Building a superpotential for a Green–Sellin–Zachor potential, one function at a time

In the continuum in three dimensions, H = −½∇² + V(r) in atomic units, with V(r) = −(1 + 30/(1 + 1.5(e^(2r) − 1)))/r. Bound the lowest level E with ℓ = 0 and with ℓ = 1 by factorizing H. Errors are relative to the binding energy.

Bounds are rounded outwards (lower ones down, upper ones up). Errors come from the printed numbers, unless stated otherwise.

For ℓ = 0 and any φ(r), let A = d/dr − 1/r + φ. On reduced radial functions H = ½A†A + L, where L = V + ½(φ′ + 2φ/r − φ²), so E ≥ inf L (Barta), as A†A ≥ 0. If the solution of Au = 0 has a finite norm and energy, it gives the upper bound ⟨L⟩. Maximizing inf L is a convex problem. Of 27 candidate terms, each step adds the one that does best and can be rounded and proved in interval arithmetic, with near ties going to the shorter formula. A few of the others, picked by rank, are compared with it, using unrounded and uncertified optima. The tables give each step's bounds, L at a few radii, and the time to round and prove the lower bound. Errors are measured from the middle of the node count's interval.

1. Alone, 1/(0.2 + r) leaves an error of 17%. Using e^(−5r) instead would make it 1.2 times as large, and using a constant instead would make it 1.3 times as large. With φ = 7/(0.2 + r), L = −1/r + 7/(r(0.2 + r)) − 28/(0.2 + r)² − 30/(r(1.5e^(2r) − 0.5)) ≥ −465, tightest at r ≈ 0.028. Here u = r (0.2 + r)⁻⁷.
2. Adding r e^(−5r) removes 97% of the error. That gain would be 99% as large with a constant, 77% with e^(−20r) and under 1% with 1/r. With φ = 6.2/(0.2 + r) + 149r e^(−5r), L = −1/r + 6.2/(r(0.2 + r)) − 22.32/(0.2 + r)² − 30/(r(1.5e^(2r) − 0.5)) + 223.5e^(−5r) − 372.5r e^(−5r) − 923.8r e^(−5r)/(0.2 + r) − 11100.5r²e^(−10r) ≥ −400.6, tightest at r ≈ 0.045. Here u = r (0.2 + r)^(−6.2) exp(5.96e^(−5r) + 29.8r e^(−5r)).
3. Adding a constant removes 97% of the error. That gain would be 69% as large with r/√(0.04 + r²), 48% with r e^(−400r²) and 11% with 1/r. With φ = 0.7/(0.2 + r) + 11.5r e^(−5r) + 27.5116, L = 26.5116/r − 378.44406728 + 0.7/(r(0.2 + r)) − 19.25812/(0.2 + r) − 0.595/(0.2 + r)² − 30/(r(1.5e^(2r) − 0.5)) + 17.25e^(−5r) − 345.1334r e^(−5r) − 8.05r e^(−5r)/(0.2 + r) − 66.125r²e^(−10r) ≥ −398.401, tightest at r ≈ 0.022 and 0.078.
4. Adding r/(0.0025 + r²) removes 79% of the error. That gain would be 99% as large with r e^(−25r²). With φ = 0.556/(0.2 + r) + 7.6r e^(−5r) + 28.224 + 0.001526r/(0.0025 + r²), φ′ = −13.9/(1 + 5r)² + (7.6 − 38r)e^(−5r) − 0.6104(1 + 20r)(20r − 1)/(1 + 400r²)² and L ≥ −398.354, tightest at r ≈ 0.015 and 0.072.

A validated node count gives −398.341583 < E < −398.341582.
step | lower | error | upper | error | L(0.005) | L(0.022) | L(0.043) | L(0.077) | L(0.2) | time
1 | −465 | 17% | −386 | 3.1% | 52 | −458 | −442 | −361 | −179 | 30 ms
2 | −400.6 | 0.57% | −398.23 | 0.028% | −399.3 | −399.8 | −400.6 | −397.6 | −328.5 | 80 ms
3 | −398.401 | 0.015% | −398.341546 | 9.2×10⁻⁶% | −397.24 | −398.399 | −398.365 | −398.401 | −396.21 | 0.1 s
4 | −398.354 | 0.0031% | −398.3415789 | 9.0×10⁻⁷% | −398.106 | −398.348 | −398.351 | −398.353 | −397.598 | 0.2 s

Refitting without one term multiplies the final unrounded error by 7400 (1/(0.2 + r)), 140 (r e^(−5r)), 110 (a constant) and 5.2 (r/(0.0025 + r²)). At step 3 the dual optimum (uncertified), the lowest-energy distribution that these terms can't rule out, puts probabilities 0.509 and 0.491 at r ≈ 0.0207 and 0.0791. Its ⟨r⟩ ≈ 0.0494 and ⟨V⟩ ≈ −873 compare with the true 0.0489 and −872.

For ℓ = 1, L = V + ½(φ′ + 4φ/r − φ²).

1. Alone, 1/(0.5 + r) leaves an error of 17%. Using e^(−2r) instead would make it 1.4 times as large, and using 1/√r instead would make it 3.5 times as large. With φ = 9/(0.5 + r), L = −1/r + 18/(r(0.5 + r)) − 45/(0.5 + r)² − 30/(r(1.5e^(2r) − 0.5)) ≥ −61.2, tightest at r ≈ 0.12. Here u = r² (0.5 + r)⁻⁹.
2. Adding r/(0.25 + r²) removes 96% of the error. That gain would be 99% as large with a constant. With φ = 7.9/(0.5 + r) + 4.09r/(0.25 + r²), L = −1/r + 15.8/(r(0.5 + r)) + 10.225/(0.25 + r²) − 35.155/(0.5 + r)² − 32.311r/((0.5 + r)(0.25 + r²)) − 12.45405r²/(0.25 + r²)² − 30/(r(1.5e^(2r) − 0.5)) ≥ −52.79, tightest at r ≈ 0.088 and 0.24. Here u = r² (0.5 + r)^(−7.9) (0.25 + r²)^(−2.045).
3. Adding a constant removes 76% of the error. That gain would be 56% as large with r e^(−4r²). With φ = 3.2/(0.5 + r) + 0.53r/(0.25 + r²) + 9.202, L = 17.404/r − 42.338402 + 6.4/(r(0.5 + r)) − 29.4464/(0.5 + r) + 1.325/(0.25 + r²) − 4.87706r/(0.25 + r²) − 6.72/(0.5 + r)² − 1.696r/((0.5 + r)(0.25 + r²)) − 0.67045r²/(0.25 + r²)² − 30/(r(1.5e^(2r) − 0.5)) ≥ −52.551, tightest at r ≈ 0.10 and 0.32.

A validated node count gives −52.4739946 < E < −52.4739945.
step | lower | error | upper | error | L(0.04) | L(0.097) | L(0.16) | L(0.26) | L(0.5) | time
1 | −61.2 | 17% | −50.9 | 3.0% | −12.7 | −59.8 | −58.9 | −47.7 | −27.8 | 30 ms
2 | −52.79 | 0.60% | −52.462 | 0.023% | −49.97 | −52.77 | −52.61 | −52.74 | −46.64 | 70 ms
3 | −52.551 | 0.15% | −52.473903 | 0.00017% | −51.25 | −52.547 | −52.497 | −52.523 | −52.262 | 0.1 s

At step 3 the dual optimum (uncertified), the lowest-energy distribution that these terms can't rule out, puts probabilities 0.6332 and 0.3668 at r ≈ 0.1057 and 0.3165. Its ⟨r⟩ ≈ 0.183 and ⟨V⟩ ≈ −155 compare with the true 0.177 and −155.

These factorizations alone put the excitation energy between 345.790 and 345.881.